A random-field ferromagnet on the maple-leaf lattice, repeating every 24 sites

The infinite maple-leaf lattice consists of the integer points (x, y) with x + 3y not divisible by 7, with metric R² = x² + xy + y². Spins σ = ±1 have H = −Σ J σσ′ − Σ η σ, with bonds on the pairs at R² = 1. The couplings have periods (6,−2) and (2,4). A cell's sites are a (4,−1), b (5,−1), c (1,0), d (2,0), e (3,0), f (4,0), g (5,0), h (0,1), i (1,1), j (2,1), k (3,1), l (5,1), m (6,1), n (0,2), o (2,2), p (3,2), q (4,2), r (5,2), s (6,2), t (1,3), u (2,3), v (3,3), w (4,3), x (1,4). Two letters name a bond, which may cross into the next cell. Unless listed, J = 1 and η = 0.

Sample 1: η = −1 on b, o, w; η = 1 on f, h, v; η = 2 on q, t, u; η = −3 on l, m, n, s; η = 3 on c, i, j; η = 4 on a, e, k, x.
Sample 2: η = −1 on q, u; η = 1 on d; η = −2 on t, v; η = −3 on f; η = 3 on g; η = −4 on e, j, p; η = 4 on h, l, r; η = −5 on k; η = 5 on b, i, x.
Sample 3: η = 3 on e; η = −4 on h; η = 4 on l; η = −5 on j; η = 5 on m.
Sample 4: η = −1 on f, g; η = 1 on i, o, u; η = 2 on a, r, s; η = −3 on k, p, v; η = 3 on n; η = −4 on b, h; η = 4 on j, m; η = −5 on l; η = 5 on x.

Bound each sample's ground-state energy per cell, E₀, over all configurations of the infinite lattice.

Per cell, E = −S + 2W, where S is the sum of the strengths |J| and |η|, and W is that sum over the broken (positive) terms. A path of bonds between opposite fields, written [a…b], must break a bond or an end's field. If such paths are weighted so that those through each term add to at most its strength, their total weight is at most W. Those tried here repeat no letter and have at most 6 terms.

Sample 1 has S = 109. Its shortest candidates have 3 terms ([ab], [as], [bf], [bh], [bx], [cw], [hn], [in], [jo], [ko], [lq], [mt], [ot], [ou], [qw], [st], [sx], [vw]), and the best weights give W ≥ 10. Breaking as, hn, in, lq, mt, st, sx, b, o, w in every cell (a single letter is a field) would pay for these, but gives [fgn] no break. Allowing up to 4, 5 terms (93, 371 candidates) gives 13, 14.
The certificate puts weight 1 on [as], [bx], [cw], [in], [lq], [mt], [ou], [st], [sx], [chn], [fgl], [hgn], [mrq], [lrwv]. So E₀ ≥ −109 + 2·14 = −81.
Setting σ = −1 only on l, m, n, r, s breaks as, gl, gn, hn, in, lq, mt, qr, rw, st, sx, b, o, w, so W = 14 and E₀ = −81. The shortest paths proved 71% of W.

Sample 2 has S = 117. Its shortest candidates have 3 terms ([bf], [de], [dj], [fg], [ij], [lq], [qr], [tx], [ux]), and the best weights give W ≥ 7. Breaking bf, fg, ij, tx, ux, d, q in every cell would pay for these, but gives [baf] no break. Allowing up to 4, 5 terms (58, 277 candidates) gives 15, 16.
The certificate puts weight 1 on [bf], [dj], [fg], [ij], [ux], [bae], [edi], [fax], [icv], [pqr], [qwr], [rmt], [rst], [hcwv], [lqvp], [potx]. So E₀ ≥ −117 + 2·16 = −85.
Setting σ = +1 only on a, b, g, h, i, l, m, n, r, s, x breaks ae, af, bf, ch, ci, di, fg, ij, lq, mt, qr, rw, st, tx, ux, d, so W = 16 and E₀ = −85. The shortest paths proved 44% of W.

Sample 3 has S = 81. Its shortest candidate has 3 terms ([ej]), and the best weights give W ≥ 1. Breaking ej in every cell would pay for it, but gives [ekj] no break. Allowing up to 4, 5, 6 terms (6, 27, 94 candidates) gives 5, 7, 9.
The certificate puts weight 1 on [ej], [ekj], [edj], [hnm], [hgl], [jotm], [jinl], [hcvql], [hbxsm]. So E₀ ≥ −81 + 2·9 = −63.
Setting σ = +1 on the whole cell breaks h, j, so W = 9 and E₀ = −63. The shortest paths proved 11% of W.

Sample 4 has S = 109. Its shortest candidates have 3 terms ([ab], [af], [bx], [gn], [hi], [hn], [jk], [ko], [lm], [ln], [lr], [op], [pu], [uv]), and the best weights give W ≥ 12. Breaking ab, af, bx, gn, hi, hn, jk, lm, ln, lr, o, u in every cell would pay for these, but gives [aek] no break. Allowing up to 4, 5 terms (83, 356 candidates) gives 19, 21.
The certificate puts weight 1 on [bx], [gn], [hn], [jk], [lr], [lm], [op], [uv], [afb], [aef], [bas], [hij], [jek], [lnm], [pux], [hcdi], [jdwv], [kotm], [lqrs], [nicv], [pqwr]. So E₀ ≥ −109 + 2·21 = −67.
Setting σ = +1 only on a, j, m, o, r, s, t, u, x breaks ab, ae, af, bx, dj, ej, ij, jk, ko, lm, lr, mn, op, pu, qr, rw, uv, i, n, so W = 21 and E₀ = −67. The shortest paths proved 57% of W.

All this took 0.2 s, with the cell's paths already listed.